Freezing one spin at a time: a lower bound for a 10-site piece of the triangular lattice in the attractive Hubbard model

The sites, with one orbital each, lie on a triangular grid:

   1   2
     3   4   5
       6   7   8
 9  10

The 15 nearest-neighbour bonds are 1–2–3–4–5, 6–7–8, 9–10, 1–3, 2–4, 3–6, 4–6, 4–7, 5–7, 5–8 and 6–10. The Hamiltonian is H = −t Σ hᵢⱼ + U Σ nᵢ↑nᵢ↓, where hᵢⱼ = Σσ (c†ᵢσ cⱼσ + h.c.) hops along a bond. Here t = 1 and U = −2, so energies are in units of t.

We bound E₀, the lowest energy of this finite lattice model with 10 electrons, from below using only 10×10 matrices.

Bounds are rounded outwards (lower ones down, upper ones up), unless marked “about”. Gaps and percentages come from the printed numbers.

The one-electron levels are −3.565, −2, −1.343, −0.406, 0.250, 1 (three times), 2 and 2.064, so 10 free electrons close a shell below a gap of 0.750. Minimizing the one-body part and the interaction separately gives about −24.13. From above, the best determinant found gives −19.491 and a Lanczos vector of spin 0 over 63,504 determinants gives E₀ ≤ −20.018, a correlation energy of 0.527.

Every multiplet has a state with five electrons of each spin. Write H = H↑ + H↓, where H↑ has the up spins' one-body terms and half of the interaction. The down electrons don't move in H↑ (a Falicov–Kimball model), so its minimum is found by freezing them on five sites, lowering those by 1, and filling the lowest five levels. H↓ has the same minimum. There are 252 patterns, in 138 symmetry classes, and all were bounded in interval arithmetic in <0.01 s. These are the lowest eight and the highest two. A bond is cut if just one of its ends holds a frozen electron.

frozen on | equivalent patterns | bonds cut | moving electrons there | energy ≥
{1, 4, 6, 8, 9} | 1 | 12 | 3.53 | −10.3060
{1, 6, 8, 9, 10} | 1 | 7 | 3.38 | −10.1985
{1, 4, 6, 9, 10} | 2 | 8 | 3.33 | −10.1951
{1, 4, 5, 6, 9} | 2 | 11 | 3.43 | −10.1932
{1, 4, 8, 9, 10} | 1 | 10 | 3.45 | −10.1850
{1, 2, 6, 8, 9} | 2 | 10 | 3.43 | −10.1818
{1, 2, 4, 6, 9} | 2 | 9 | 3.34 | −10.1663
{1, 4, 6, 8, 10} | 1 | 11 | 3.40 | −10.1626
{2, 3, 4, 5, 7} | 1 | 7 | 2.75 | −9.5057
{2, 3, 5, 6, 7} | 1 | 10 | not unique | −9.4660

With {1, 4, 6, 8, 9} frozen, the filled levels are −4.101, −2.414, −1.904, −1.299 and −0.587, and the next is 0.414. No pattern cuts more than its 12 bonds. Before rounding, the filled levels add up to the table's first energy, so E₀ ≥ 2×(−10.3060) = −20.6120. That closes 86% of the distance from −24.13 to the upper bound and leaves 113% of the correlation energy.

Nothing yet makes the frozen and the moving electrons share one density, as the two spins do at Sᶻ = 0 in any multiplet. Adding Σ wᵢ(nᵢ↑ − nᵢ↓) to H↑ and subtracting it from H↓ leaves H unchanged, and keeps the halves mirror images. A moving electron now pays wᵢ and a frozen one −wᵢ. The table gives mean densities per spin and site for the pattern above, each rounded on its own, and tuned values of w, with w₁ = 0.

equivalent sites | frozen | moving | trial state | w
1, 8 | 1 | 0.67 | 0.60 | 0
2, 5 | 0 | 0.30 | 0.39 | 0.14
3, 7 | 0 | 0.26 | 0.31 | 0.2
4 | 1 | 0.65 | 0.57 | 0.01
6 | 1 | 0.73 | 0.65 | −0.05
9 | 1 | 0.81 | 0.72 | −0.05
10 | 0 | 0.34 | 0.46 | 0.11

lowest patterns now | bonds cut | filled levels' sum ≥ | Σw over the pattern | energy ≥
{1, 2, 5, 6, 9} | 11 | −9.8943 | 0.18 | −10.0743
{1, 2, 5, 7, 10} | 10 | −9.4826 | 0.59 | −10.0726
{1, 2, 5, 6, 10} | 10 | −9.7320 | 0.34 | −10.0720
{1, 2, 6, 7, 9} | 10 | −9.8310 | 0.24 | −10.0710
{1, 4, 6, 7, 9} | 10 | −9.9591 | 0.11 | −10.0691
{1, 4, 6, 8, 9} | 12 | −10.1568 | −0.09 | −10.0668

So E₀ ≥ 2×(−10.0743) = −20.1486, and the gap shrinks by 78%, to 25% of the correlation energy. For other U and electron numbers N the same steps give:

U | N | a lowest pattern at w = 0 | bonds cut | E₀ ≥ | with tuned w | E₀ ≤ (determinant)
−4 | 10 | {1, 4, 6, 8, 9} | 12 | −28.142 | −27.593 | −25.885
0.5 | 10 | {2, 3, 5, 7, 10} | 12 | −13.134 | −12.897 | −12.837
2 | 10 | {2, 3, 5, 7, 10} | 12 | −10.612 | −9.949 | −9.014
4 | 10 | {2, 3, 5, 7, 10} | 12 | −8.142 | −7.512 | −5.378
8 | 10 | {2, 3, 5, 7, 10} | 12 | −5.259 | −4.946 | −2.716
16 | 10 | {2, 3, 5, 7, 10} | 12 | −2.925 | −2.825 | −1.372
−2 | 4 | {3, 7} | 8 | −12.668 | −12.431 | −12.180
−2 | 6 | {3, 7, 10} | 10 | −16.486 | −16.217 | −15.761
−2 | 8 | {2, 5, 6, 9} | 11 | −18.945 | −18.805 | −18.037
−2 | 12 | {1, 2, 5, 6, 8, 9} | 11 | −21.157 | −20.900 | −20.099
−2 | 14 | {1, 2, 5, 6, 8, 9, 10} | 9 | −21.735 | −21.434 | −20.861
−2 | 16 | {1, 2, 3, 5, 7, 8, 9, 10} | 7 | −22.134 | −21.708 | −21.409